Classical spins with pseudo-dipolar and single-ion terms on the honeycomb lattice, with J₁, P₂ and A

The infinite honeycomb lattice consists of the integer points (x, y) with x − y not divisible by 3, with metric R² = x² + xy + y². Each site has a classical unit vector S in three dimensions, and each pair of class 1 has the energy J₁ S·S′ and each pair of class 2 has the energy P₂(n·S)(n·S′). For the separation (x, y) from S to S′, n is the shortest integer vector along (x + y, −x, −y). Each site adds A(S_x + S_y + S_z)².

class | R² | example | pairs per site
1 | 1 | (1,0) to (0,1) | 3/2
2 | 3 | (2,0) to (0,1) | 3

Bound the ground-state energy per site, E₀, for (J₁, P₂, A) = (−3, 2, 3), (1, 1, 2), (−4, −1, 2) and (3, −1, −2).

Lower bounds given as decimals are rounded down. Gaps come from the printed bounds.

The Luttinger–Tisza method relaxes |S| = 1 on every site to ⟨|S|²⟩ = 1 on average. The energy is then a quadratic form in Fourier modes, so E₀ ≥ min λ(k), where λ is the lowest eigenvalue of Λ = ½ Σ M e^(ik·r), summed over the separations r from one sublattice to another, with M the matrix of a bond S·MS′ (and twice the single-ion matrix at r = 0). Here k·r = ux + vy, and the sublattices are those of (0,1) and (1,0). The nonzero upper entries are
Λ(1x,1x) = Λ(2x,2x) = P₂(cos(2u−v) + 4cos(u+v) + cos(u−2v)) + A
Λ(1x,1y) = Λ(2x,2y) = −P₂(2cos(2u−v) + 2cos(u+v) − cos(u−2v)) + A
Λ(1x,1z) = Λ(2x,2z) = P₂(cos(2u−v) − 2cos(u+v) − 2cos(u−2v)) + A
Λ(1x,2x) = Λ(1y,2y) = Λ(1z,2z) = (1/2)J₁(e^(i(u−v)) + e^(iv) + e^(−iu))
Λ(1y,1y) = Λ(2y,2y) = P₂(4cos(2u−v) + cos(u+v) + cos(u−2v)) + A
Λ(1y,1z) = Λ(2y,2z) = −P₂(2cos(2u−v) − cos(u+v) + 2cos(u−2v)) + A
Λ(1z,1z) = Λ(2z,2z) = P₂(cos(2u−v) + cos(u+v) + 4cos(u−2v)) + A

Symmetric points of the zone, with some exact eigenvalues, are:
k₁ = (0°, 0°): (6A − 3J₁)/2, (3J₁ + 6A)/2, (18P₂ − 3J₁)/2 (×2), (3J₁ + 18P₂)/2 (×2)
k₂ = (120°, 0°): −9P₂/2 (×4), 3A (×2)
k₃ = (120°, 60°): (−J₁ − 18P₂)/2, (J₁ − 18P₂)/2, (6P₂ − J₁)/2, (J₁ + 6P₂)/2, (6A − J₁)/2, (J₁ + 6A)/2

For (−3, 2, 3), the largest singular value of M is 3 in class 1 and 12 in class 2, and the single-ion term is at least 0, so term by term E₀ ≥ −(3/2)·3 − 3·12 = −81/2.
In floating point, λ = 9/2, −9, −39/2 at the symmetric points. The least found is −39/2, at k₃. A grid of N steps along each reciprocal period misses at most B(2π/N)²/8, where B sums bounds on Λ's second derivatives in those phases. With B = 50, the grids N = 8, 64, 8192 (refined only where needed, in interval arithmetic) each have the least λ = −39/2, and so prove E₀ ≥ −23.4, −19.561, −19.5001, in 0.2 s.
Collinear spins with periods (1,1), (3,−3), pointing along [0,1,−1] at (1,0), (2,0); [0,−1,1] at (0,1), (0,2), have energies per site, coupling by coupling, of (−3/2, −18, 0) and E = −39/2. So −19.5001 ≤ E₀ ≤ −39/2. Relative to the size of the upper bound, the gaps were 108% (terms) and 0.00051% (Luttinger–Tisza, all from the grid and rounding).

For (1, 1, 2), the largest singular value of M is 1 in class 1 and 6 in class 2, and the single-ion term is at least 0, so term by term E₀ ≥ −(3/2)·1 − 3·6 = −39/2.
Here λ = 9/2, −9/2, −19/2 at the symmetric points. The least found is −19/2, at k₃. With B = 74/3, the grids N = 8, 64, 8192 each have the least λ = −19/2, and so prove E₀ ≥ −11.5, −9.530, −9.5001, in 0.1 s.
Collinear spins with periods (1,1), (3,−3), pointing along [0,1,−1] at (1,0), (0,1); [0,−1,1] at (2,0), (0,2), have energies (−1/2, −9, 0) and E = −19/2. So −9.5001 ≤ E₀ ≤ −19/2. The gaps were 105% (terms) and 0.0011% (Luttinger–Tisza, all from the grid and rounding).

For (−4, −1, 2), the largest singular value of M is 4 in class 1 and 6 in class 2, and the single-ion term is at least 0, so term by term E₀ ≥ −(3/2)·4 − 3·6 = −24.
Here λ = −15, 9/2, −5 at the symmetric points. The least found is −15, at k₁. With B = 80/3, the grids N = 8, 64, 8192 each have the least λ = −15, and so prove E₀ ≥ −17.1, −15.033, −15.0001.
Parallel spins along (−1,1,0) have energies (−6, −9, 0) and E = −15. So −15.0001 ≤ E₀ ≤ −15. The gaps were 60% (terms) and 0.00067% (Luttinger–Tisza, all from the grid and rounding).

For (3, −1, −2), the largest singular value of M is 3 in class 1 and 6 in class 2, and the single-ion term is at least −6, so term by term E₀ ≥ −(3/2)·3 − 3·6 − 6 = −57/2.
Here λ = −27/2, −6, −15/2 at the symmetric points. The least found is −27/2, at k₁. With B = 26, the grids N = 8, 64, 8192 each have the least λ = −27/2, and so prove E₀ ≥ −15.6, −13.532, −13.5001.
Collinear spins with periods (1,1), (−1,2), pointing along [0,−1,1] at (1,0); [0,1,−1] at (0,1), have energies (−9/2, −9, 0) and E = −27/2. So −13.5001 ≤ E₀ ≤ −27/2. The gaps were 111% (terms) and 0.00074% (Luttinger–Tisza, all from the grid and rounding).